Bounds on the charge gap of a C₁₃H₁₃ radical with one hexagon in the Hubbard model

The molecule is C₁₃H₁₃, with the SMILES [CH2]C=CC=CC=Cc1ccccc1. Its 13 carbons, numbered in that order, have one π orbital each, and the 13 bonds are 1–2–…–13 and 8–13. The Hamiltonian is H = −t Σ hᵢⱼ + U Σ nᵢ↑nᵢ↓, where hᵢⱼ = Σσ (c†ᵢσ cⱼσ + h.c.) hops along a bond. Here t = 1 and U = 2, so energies are in units of t.

E(N) is the lowest energy of this finite lattice model with N π electrons and any spin. We bound Δ = E(14) + E(12) − 2E(13), the model's ionization energy less its electron affinity.

Bounds are rounded outwards (lower ones down, upper ones up). Differences and percentages come from the printed numbers.

The Hückel levels are ±2.1581, ±1.8354, ±1.5005, ±1.1457, ±1, ±0.6401 and 0, so 13 free electrons leave an open shell, with one in the orbital at 0. Atom by atom, the frontier orbital is (0.46, 0, −0.46, 0, 0.46, 0, −0.46, 0, 0.23, 0, −0.23, 0, 0.23) at 0. The graph is bipartite, so particle–hole symmetry gives E(14) = E(12) + 2.

energy | N = 12 | N = 13 | N = 14 | second difference
free electrons | −16.5596 | −16.5596 | −16.5596 | 0.0000
least interaction energy | 0 | 0 | 2 | 2
best determinant found (upper bounds) | −10.986 | −10.277 | −8.986 | 0.582
matrix-product state (upper bounds) | −11.863 | −11.101 | −9.863 | 0.476

To prove Δ > 0, lower bounds on E(12) and E(14) must add up to more than 2×(−11.101) = −22.202. For each N we minimize ⟨H⟩ over moments for which ⟨A†B⟩ is a positive semidefinite matrix and ⟨A†(Σnᵢ − N)⟩ = 0, averaging over the symmetry (9↔13, 10↔12), and verify the dual solution in interval arithmetic. For N = 13 every multiplet has a member with total Sᶻ = ½, so that is fixed too. Rung 0 draws A and B from 1, cᵢσ, nᵢ, nᵢ↑nᵢ↓, cᵢ↑cᵢ↓ and the spins Sᵢ, and each later rung adds a family, all together with adjoints, spin-rotated images and i ↔ j.

rung | added | most moments | seconds | E(12) ≥ | E(13) ≥ | E(14) ≥ | Δ ≥ | Δ ≤
0 | – | 484 | 0.7 | −16.560 | −16.560 | −14.560 | −8.918 | 11.394
1 | nᵢ↓cᵢ↑ on the 13 atoms | 656 | 1.1 | −12.488 | −11.639 | −10.488 | −0.774 | 1.552
2 | Sᶻᵢcⱼ↑ + S⁻ᵢcⱼ↓ on the 13 bonds | 1252 | 4.4 | −12.161 | −11.350 | −10.161 | −0.120 | 0.974
3 | Sᶻᵢcₖ↑ + S⁻ᵢcₖ↓ on the 14 pairs i, k two bonds apart | 2257 | 18 | −12.052 | −11.270 | −10.052 | 0.098 | 0.814
4 | c†ⱼ↓cᵢ↑cᵢ↓ on the 13 bonds | 3497 | 60 | −12.040 | −11.260 | −10.040 | 0.122 | 0.794
5 | c†ᵢσ cⱼσ′ and cᵢσ cⱼσ′ on the 13 bonds | 4228 | 79 | −12.010 | −11.234 | −10.010 | 0.182 | 0.742

Rung 3 is the first to prove Δ > 0. By the last, 13 electrons are favoured over both 12 and 14 for every chemical potential between −11.101 + 12.010 = 0.909 and −10.010 + 11.101 = 1.091. The last brackets on the three energies are 0.147, 0.133 and 0.147 wide, which makes that on Δ 0.560 wide, or 118% of the trial states' |Δ|.

Rung 3 gives these bounds when it is told less about the sector.

rung 3 with | E(12) ≥ | E(13) ≥ | E(14) ≥ | Δ ≥ | Δ ≤
no condition on Sᶻ | −12.052 | −11.312 | −10.052 | 0.098 | 0.898
only ⟨Σnᵢ⟩ = N | −12.052 | −11.312 | −10.052 | 0.098 | 0.898

These are some of the last rung's uncertified moments, with the symmetry-averaged trial states' in brackets.

moment | N = 12 | N = 13 | N = 14
⟨n₁⟩ | 0.901 (0.892) | 1.000 (1.000) | 1.099 (1.108)
⟨n₂⟩ | 0.946 (0.950) | 1.000 (1.000) | 1.054 (1.050)
⟨n₃⟩ | 0.866 (0.849) | 1.000 (1.000) | 1.134 (1.151)
⟨n₄⟩ | 0.926 (0.932) | 1.000 (1.000) | 1.074 (1.068)
⟨n₅⟩ | 0.853 (0.829) | 1.000 (1.000) | 1.147 (1.171)
⟨n₆⟩ | 0.929 (0.935) | 1.000 (1.000) | 1.071 (1.065)
⟨n₇⟩ | 0.850 (0.829) | 1.000 (1.000) | 1.150 (1.171)
Σ⟨nᵢ↑nᵢ↓⟩ | 1.767 (1.911) | 2.132 (2.241) | 2.767 (2.911)

For other values of U rung 3 gives:

U | E(12) | E(13) | E(14) | Δ ≥ | trial Δ | Δ ≤
1 | [−14.042, −13.990] | [−13.645, −13.589] | [−13.042, −12.990] | 0.094 | 0.198 | 0.310
4 | [−9.375, −8.834] | [−7.901, −7.563] | [−5.375, −4.834] | 0.376 | 1.458 | 2.134
8 | [−6.778, −5.960] | [−4.580, −4.280] | [1.222, 2.040] | 3.004 | 4.640 | 5.240
16 | [−4.902, −4.123] | [−2.374, −2.225] | [11.098, 11.877] | 10.646 | 12.204 | 12.502